Temple's inequality for a cosh-type well in two-dimensional hyperbolic space

(a) A particle in two-dimensional hyperbolic space of curvature −1 has H = −∇² + V with V = (1/4) cosh²r − 20 sech²r (ħ²/2m = 1), where r is the distance from a fixed point. E₀ is its lowest energy. Enclose E₀ from the mean and variance of H in simple states, with a proved bound on the next level.
(b) As in (a), with V = (1/2) cosh²r − 20 sech²r.
(c) As in (a), with V = cosh²r − 20 sech²r.

Bounds are rounded outwards (lower ones down, upper ones up), and energy variances are rounded up. Gaps and percentages come from the rounded numbers as printed.

(a) The ground state has no node, so work among radial states. Here ∇²ψ = ψ″ + ψ′ coth r, with weight sinh r. Put y = sech²r ∈ (0, 1], so that y′ = −2y tanh r, tanh²r = 1 − y and V = 1/(4y) − 20y.

Let E₁ be the next level in this sector. The Pöschl–Teller potential V₀ = −20y has levels eₙ = 1/4 − (7/2 − 2n)² for n < 7/4, and a continuum from 1/4. Since
  y(V − V₀ − 1/4) = 1/4 − y/4 = (1/4)(1 − y) ≥ 0
min–max gives E₁ ≥ −2 + 1/4 = −7/4.

If E₁ ≥ ρ, then (H − E₀)(H − ρ) ≥ 0, so a state of mean energy η < ρ and variance σ² gives Temple's bounds η − σ²/(ρ − η) ≤ E₀ ≤ η. Take ρ = −7/4.

For ψ = φ = (sech r)^(41/10), (H + 1271/100)ψ = (1/(4y) + 91y/100)φ. Averaging over the normalized φ², ⟨yⁿ⁺¹⟩/⟨yⁿ⟩ = (5n + 18)/(5n + 23), so ⟨1/y²⟩ = 9/4, ⟨1/y⟩ = 18/13, ⟨y⟩ = 18/23 and ⟨y²⟩ = 9/14. Then
  (ψ, (H + 1271/100)ψ) = ⟨1/(4y) + 91y/100⟩ = 9/26 + 819/1150 = 7911/7475
  ‖(H + 1271/100)ψ‖² = ⟨1/(16y²) + 91/200 + 8281y²/10000⟩ = 9/64 + 91/200 + 10647/20000 = 45119/40000
so η = −1271/100 + 7911/7475 = −69677/5980 and σ² = 45119/40000 − (7911/7475)² < 0.00792. Thus E₀ ≥ −69677/5980 − 0.00792/(−7/4 + 69677/5980) > −11.65248.

So −11.65248 ≤ E₀ ≤ −11.65167, a gap of 0.010% of the zero-point energy (8.10). Numerically (uncertified) E₀ ≈ −11.652088. On the same scale the lower bound misses it by 0.0048%, and the upper by 0.0052%. By Eckart's inequality this state has a squared overlap of at least (ρ − η)/(ρ − E₀) ≥ (14803/1495)/(−7/4 + 11.65248) ≥ 0.999918 with the true one.

(b) Put y = sech²r ∈ (0, 1], so that y′ = −2y tanh r, tanh²r = 1 − y and V = 1/(2y) − 20y.

The Pöschl–Teller potential V₀ = −99y/4 has levels eₙ = 1/4 − (4 − 2n)² for n < 2, and a continuum from 1/4. Since
  y(V − V₀ − 3) = 1/2 − 3y + 19y²/4 = (9/2)(y − 1/3)² + y²/4 ≥ 0
min–max gives E₁ ≥ −15/4 + 3 = −3/4.

Take ρ = −3/4.

For ψ = φ = (sech r)^(25/6), (H + 475/36)ψ = (1/(2y) + 55y/36)φ. Averaging over the normalized φ², ⟨yⁿ⁺¹⟩/⟨yⁿ⟩ = (3n + 11)/(3n + 14), so ⟨1/y²⟩ = 11/5, ⟨1/y⟩ = 11/8, ⟨y⟩ = 11/14 and ⟨y²⟩ = 11/17. Then
  (ψ, (H + 475/36)ψ) = ⟨1/(2y) + 55y/36⟩ = 11/16 + 605/504 = 1903/1008
  ‖(H + 475/36)ψ‖² = ⟨1/(4y²) + 55/36 + 3025y²/1296⟩ = 11/20 + 55/36 + 33275/22032 = 395263/110160
so η = −475/36 + 1903/1008 = −3799/336 and σ² = 395263/110160 − (1903/1008)² < 0.024. Thus E₀ ≥ −3799/336 − 0.024/(−3/4 + 3799/336) > −11.30883.

So −11.30883 ≤ E₀ ≤ −11.30654, a gap of 0.028% of the zero-point energy (8.19). Numerically (uncertified) E₀ ≈ −11.307724. On the same scale the lower bound misses it by 0.014%, and the upper by 0.014%. By Eckart's inequality this state has a squared overlap of at least (ρ − η)/(ρ − E₀) ≥ (3547/336)/(−3/4 + 11.30883) ≥ 0.99978 with the true one.

(c) Put y = sech²r ∈ (0, 1], so that y′ = −2y tanh r, tanh²r = 1 − y and V = 1/y − 20y.

The Pöschl–Teller potential V₀ = −30y has levels eₙ = 1/4 − (9/2 − 2n)² for n < 9/4, and a continuum from 1/4. Since
  y(V − V₀ − 25/4) = 1 − 25y/4 + 10y² = 10(y − 5/16)² + 3/128 ≥ 0
min–max gives E₁ ≥ −6 + 25/4 = 1/4.

Take ρ = 1/4.

For ψ = φ = (sech r)^(13/3), (H + 130/9)ψ = (1/y + 28y/9)φ. Averaging over the normalized φ², ⟨yⁿ⁺¹⟩/⟨yⁿ⟩ = (6n + 23)/(6n + 29), so ⟨1/y²⟩ = 23/11, ⟨1/y⟩ = 23/17, ⟨y⟩ = 23/29 and ⟨y²⟩ = 23/35. Then
  (ψ, (H + 130/9)ψ) = ⟨1/y + 28y/9⟩ = 23/17 + 644/261 = 16951/4437
  ‖(H + 130/9)ψ‖² = ⟨1/y² + 56/9 + 784y²/81⟩ = 23/11 + 56/9 + 2576/405 = 65371/4455
so η = −130/9 + 16951/4437 = −15713/1479 and σ² = 65371/4455 − (16951/4437)² < 0.0784. Thus E₀ ≥ −15713/1479 − 0.0784/(1/4 + 15713/1479) > −10.6313.

For ψ = (1 − y/6)φ with φ = (sech r)^(9/2), (H + 11)ψ = (1/y − 59/12 + 71y/8 − 115y²/24)φ. Averaging over the normalized φ², ⟨yⁿ⁺¹⟩/⟨yⁿ⟩ = (n + 4)/(n + 5), so ⟨1/y²⟩ = 2, ⟨1/y⟩ = 4/3, ⟨y⟩ = 4/5, ⟨y²⟩ = 2/3, ⟨y³⟩ = 4/7 and ⟨y⁴⟩ = 1/2. Then
  ‖ψ‖² = ⟨1 − y/3 + y²/36⟩ = 1 − 4/15 + 1/54 = 203/270
  (ψ, (H + 11)ψ) = ⟨1/y − 61/12 + 349y/36 − 301y²/48 + 115y³/144⟩ = 4/3 − 61/12 + 349/45 − 301/72 + 115/252 = 709/2520
  ‖(H + 11)ψ‖² = ⟨1/y² − 59/(6y) + 6037/144 − 4649y/48 + 72509y²/576 − 8165y³/96 + 13225y⁴/576⟩ = 2 − 118/9 + 6037/144 − 4649/60 + 72509/864 − 8165/168 + 13225/1152 = 15781/120960
so η = −11 + (709/2520)/(203/270) = −60397/5684 and σ² = (15781/120960)/(203/270) − (2127/5684)² < 0.0335. Thus E₀ ≥ −60397/5684 − 0.0335/(1/4 + 60397/5684) > −10.6289.

So −10.6289 ≤ E₀ ≤ −10.6257, a gap of 0.038% of the zero-point energy (8.37). Numerically (uncertified) E₀ ≈ −10.62740. On the same scale the lower bounds −10.6313 and −10.6289 miss it by 0.047% and 0.018%, and the upper bounds −10.6240 and −10.6257 by 0.041% and 0.020%. By Eckart's inequality the last state has a squared overlap of at least (ρ − η)/(ρ − E₀) ≥ (30909/2842)/(1/4 + 10.6289) ≥ 0.99971 with the true one.